Is the CCSD density matrix that of any state? Chlorine peroxide (ClOOCl) with Cl1–O1 at 3.6 Å, (4e, 4o)

The model geometry is C2, with these bond lengths in Å: Cl1–O1, Cl2–O2 1.78; O1–O2 1.31. Angle: Cl1–O1–O2 112°. Dihedral: Cl1–O1–O2–Cl2 −83°. From there Cl1–O1 is set to 3.6 Å, the pieces moving rigidly. H is the Coulomb Hamiltonian of 4 electrons in the 4 natural orbitals of a singlet CASSCF/cc-pVDZ solution, with 23 inner orbitals kept full. This finite model is defined by its integrals in double precision, and its lower bounds say nothing about the continuum.

Orbitals (main atomic weights):
1: σ(O1–O2); O2 2p 50%, O1 2p 48%
2: σ(Cl1–O1); Cl1 3p 50%, O1 2p 45%
3: σ*(Cl1–O1); Cl1 3p 50%, O1 2p 44%
4: σ*(O1–O2); O1 2p 43%, O2 2p 37%

The determinant Φ with occupations |2200⟩ lies at −1068.2594 hartree. E is H's lowest singlet eigenvalue, in millihartree (mEh) from there, and −E will be called the correlation energy. Which positivity conditions do the CCSD moments break, and does that take the CCSD energy below E?

Energy bounds are rounded outwards (lower ones down, upper ones up), and the Hartree–Fock, MP2, CCSD and CCSD(T) energies towards E. The bounds' gaps, and the percentages that follow, come from the printed numbers, and are rounded up where marked ≤.

⟨H⟩ is linear in the one- and two-electron density matrices (the moments), so its minimum under conditions that every state obeys is a lower bound, here certified in interval arithmetic. The minimizing moments are called the optimum. With annihilators a, occupations n = a†a and their total N, ⟨B†B⟩ ≥ 0 for any linear combination B of monomials aa (D), a†a† (Q) or a†a (G). For aaa (T1) or a†aa (T2), the three-electron terms cancel in ⟨B†B + BB†⟩ ≥ 0. The moments are spin-invariant, and obey the sum rules ⟨X(N − 4)⟩ = ⟨XS_z⟩ = 0 for X = 1 or a†a.

Full CI (20 singlet functions) gives a state Ψ with the leading weights |2200⟩ 0.5207, |2020⟩ 0.4578, |0202⟩ 0.0107, |0022⟩ 0.0094, |1111⟩ 0.0014. Ψ proves E ≤ −269.378 and is numerically exact, so a lower bound's gap to that is its own slack. MP2, CCSD (iterated from the CISD amplitudes) and CCSD(T) are floating-point values for the same H, on the restricted Hartree–Fock solution that Φ relaxes to. Its HOMO–LUMO gap is 0.16 hartree. In mEh from Φ, it lies at −2.210, MP2 at −220.573, CCSD at −269.496 and CCSD(T) at −269.978.

The CCSD moments are symmetrized matrix elements between its left (Λ) and right states. They obey the sum rules and give its energy, but since the two states differ, squares need not be positive. Like the optima, they are uncertified. In this selection, n with no arrow counts both spins.
rounded mean of | Ψ | CCSD | DQG+T1+T2 | DQG
n₁ | 1.958 | 1.958 | 1.958 | 1.957
n₂ | 1.064 | 1.057 | 1.064 | 1.083
n₃ | 0.936 | 0.943 | 0.936 | 0.917
n₄ | 0.042 | 0.042 | 0.042 | 0.043
a†₃↑a†₃↓a₂↓a₂↑ | −0.498 | −0.498 | −0.498 | −0.498
a†₄↑a†₄↓a₁↓a₁↑ | −0.140 | −0.141 | −0.140 | −0.141

An eigenvalue is the least value of a condition's mean square over B with coefficients of norm 1. For the CCSD moments:
condition | eigenvalue | its operator B
D | −0.00026 | 0.70 a₄↓a₃↑ − 0.70 a₄↑a₃↓ + …
Q | −0.00028 | 0.67 a†₁↑a†₂↓ − 0.67 a†₁↓a†₂↑ + 0.27 a†₁↑a†₁↓ + 0.12 a†₂↑a†₂↓ + 0.11 a†₃↑a†₃↓ + …
G | −0.0016 | 0.54 a†₁↑a₄↑ − 0.54 a†₁↓a₄↓ + 0.34 a†₂↑a₃↑ − 0.34 a†₂↓a₃↓ − 0.30 a†₃↑a₂↑ + …
T1 | −0.00095 | 0.53 a₃↑a₂↑a₁↓ + 0.51 a₄↑a₂↓a₂↑ + 0.47 a₄↑a₃↓a₃↑ − 0.45 a₃↑a₂↓a₁↑ − 0.11 a₄↓a₃↑a₂↑ + …
T2 | −0.0075 | 0.62 a†₂↓a₃↓a₃↑ − 0.44 n₃↑a₂↑ − 0.44 n₃↓a₂↑ + 0.38 n₂↓a₂↑ − 0.17 n₄↓a₂↑ + …

CCSD violates D, for example on orbitals 1 [σ(O1–O2)], 2 [σ(Cl1–O1)], 3 [σ*(Cl1–O1)] and 4 [σ*(O1–O2)]. Take B₁ = a₂↑a₁↑ and B₂ = a₄↑a₃↑.
rounded mean of | Ψ | CCSD
B₁†B₁ = n₁↑n₂↑ | 0.52082 | 0.50774
B₂†B₂ = n₃↑n₄↑ | 0.00950 | 0.00018
B₁†B₂ = a†₁↑a†₂↑a₄↑a₃↑ | 0.00752 | 0.01312
In the last column the cross term's size exceeds the Cauchy–Schwarz limit √(0.50774×0.00018) = 0.00956. For B = B₁ − 27B₂, ⟨B†B⟩ = 0.50774 + 729×0.00018 − 54×0.01312 = −0.06952, against 7.04024 in Ψ.

CCSD violates G, for example on orbitals 1 [σ(O1–O2)], 2 [σ(Cl1–O1)], 3 [σ*(Cl1–O1)] and 4 [σ*(O1–O2)]. Take B₁ = a†₄↑a₂↑, B₂ = a†₄↓a₂↓ and B₃ = a†₁↑a₃↑.
rounded mean of | Ψ | CCSD
B₁†B₁ = n₂↑(1−n₄↑) = n₂↑ − n₂↑n₄↑ | 0.52129 | 0.50842
B₂†B₂ = n₂↓(1−n₄↓) = n₂↓ − n₂↓n₄↓ | 0.52129 | 0.50842
B₃†B₃ = (1−n₁↑)n₃↑ = n₃↑ − n₁↑n₃↑ | 0.00997 | 0.00086
B₁†B₂ = a†₂↑a₄↑a†₄↓a₂↓ = −a†₂↑a†₄↓a₄↑a₂↓ | 0.00040 | 0.00081
B₁†B₃ = a†₂↑a₄↑a†₁↑a₃↑ = a†₁↑a†₂↑a₄↑a₃↑ | 0.00752 | 0.01312
B₂†B₃ = a†₂↓a₄↓a†₁↑a₃↑ = a†₁↑a†₂↓a₄↓a₃↑ | 0.01773 | 0.02052
For B = B₁ + B₂ − 25B₃, the last column gives ⟨B†B⟩ = 0.50842 + 0.50842 + 625×0.00086 + 2×0.00081 − 50×0.01312 − 50×0.02052 = −0.12604, against 6.01213 in Ψ.

CCSD violates T1, for example on orbitals 1 [σ(O1–O2)], 2 [σ(Cl1–O1)], 3 [σ*(Cl1–O1)] and 4 [σ*(O1–O2)]. Take B₁ = a₂↓a₂↑a₁↑, B₂ = a₃↓a₃↑a₁↑ and B₃ = a₄↓a₃↑a₂↑ (braces are anticommutators).
rounded mean of | Ψ | CCSD
{B₁†, B₁} = n₁↑n₂↑n₂↓ + (1−n₁↑)(1−n₂↑)(1−n₂↓) = 1 − n₁↑ − n₂↑ − n₂↓ + n₁↑n₂↑ + n₁↑n₂↓ + n₂↑n₂↓ | 0.53015 | 0.50748
{B₂†, B₂} = n₁↑n₃↑n₃↓ + (1−n₁↑)(1−n₃↑)(1−n₃↓) | 0.46843 | 0.49053
{B₃†, B₃} = n₂↑n₃↑n₄↓ + (1−n₂↑)(1−n₃↑)(1−n₄↓) | 0.00094 | 0.00137
{B₁†, B₂} = [n₁↑ + (1−n₁↑)]a†₂↑a†₂↓a₃↓a₃↑ = a†₂↑a†₂↓a₃↓a₃↑ | −0.49826 | −0.49828
{B₁†, B₃} = −[n₂↑ + (1−n₂↑)]a†₁↑a†₂↓a₄↓a₃↑ = −a†₁↑a†₂↓a₄↓a₃↑ | −0.01773 | −0.02052
{B₂†, B₃} = [n₃↑ + (1−n₃↑)]a†₁↑a†₃↓a₄↓a₂↑ = a†₁↑a†₃↓a₄↓a₂↑ | 0.01689 | 0.02193
For B = 8B₁ + 9B₂ − 13B₃, the last column gives ⟨B†B + BB†⟩ = 64×0.50748 + 81×0.49053 + 169×0.00137 − 144×0.49828 + 208×0.02052 − 234×0.02193 = −0.17260, against 0.01743 in Ψ.

CCSD violates T2, for example on orbitals 1 [σ(O1–O2)], 2 [σ(Cl1–O1)] and 3 [σ*(Cl1–O1)]. Take B₁ = a†₃↓a₂↓a₂↑, B₂ = n₁↑a₃↑ and B₃ = n₃↓a₃↑, with {B₁†, B₂} = 0.
rounded mean of | Ψ | CCSD
{B₁†, B₁} = n₂↑n₂↓(1−n₃↓) + (1−n₂↑)(1−n₂↓)n₃↓ = n₃↓ + n₂↑n₂↓ − n₂↑n₃↓ − n₂↓n₃↓ | 0.9986 | 0.9980
{B₂†, B₂} = n₁↑n₃↑ + n₁↑(1−n₃↑) | 0.9792 | 0.9789
{B₃†, B₃} = n₃↑n₃↓ + (1−n₃↑)n₃↓ | 0.4679 | 0.4713
{B₁†, B₃} = a†₂↑a†₂↓a₃↓a†₃↓a₃↓a₃↑ = a†₂↑a†₂↓a₃↓a₃↑ | −0.4983 | −0.4983
{B₂†, B₃} = n₁↑n₃↑n₃↓ + n₁↑(1−n₃↑)n₃↓ = n₁↑n₃↓ | 0.4583 | 0.4713
For B = B₁ − B₂ + 2B₃, the last column gives ⟨B†B + BB†⟩ = 0.9980 + 0.9789 + 4×0.4713 − 4×0.4983 − 4×0.4713 = −0.0163, against 0.0230 in Ψ.

The lower bounds L are:
conditions | L | gap over −E | seconds
DQ | −375.268 | 39% | 0.02
DQG | −270.134 | 0.28% | 0.04
DQG+T1 | −269.418 | 0.015% | 0.05
DQG+T1+T2 | −269.379 | ≤ 0.00038% | 0.1
Each comes with an identity ⟨H⟩ − L = a sum of squares, which holds for any moments that obey the sum rules. Split by condition, the certificates found give, in mEh:
certificate | moments | D | Q | G | T1 | T2 | rounding | ⟨H⟩ − L
DQ | Ψ | 63.855 | 42.034 | – | – | – | 0.001 | 105.890
DQ | CCSD | 63.353 | 42.417 | – | – | – | 0.002 | 105.772
DQG | Ψ | 0.045 | 0.029 | 0.681 | – | – | 0.001 | 0.756
DQG | CCSD | 0.000 | 0.011 | 0.626 | – | – | 0.001 | 0.638
DQG+T1 | Ψ | 0.024 | 0.007 | 0.007 | 0.002 | – | 0.000 | 0.040
DQG+T1 | CCSD | −0.041 | −0.094 | 0.035 | 0.022 | – | 0.000 | −0.078
DQG+T1+T2 | Ψ | 0.000 | 0.000 | 0.000 | 0.000 | 0.000 | 0.001 | 0.001
DQG+T1+T2 | CCSD | −0.027 | −0.051 | 0.000 | 0.005 | −0.045 | 0.001 | −0.117

DQG+T1 already shows that CCSD is below E, and DQG+T1+T2 puts it at least 0.117 mEh below (about 0.043% of −E). The most negative term of the DQG+T1 certificate is from Q. DQG+T1 already shows that CCSD(T) is below E, and DQG+T1+T2 puts it at least 0.599 mEh below (about 0.22% of −E). MP2 is at least 48.805 mEh above E (about 18% of −E).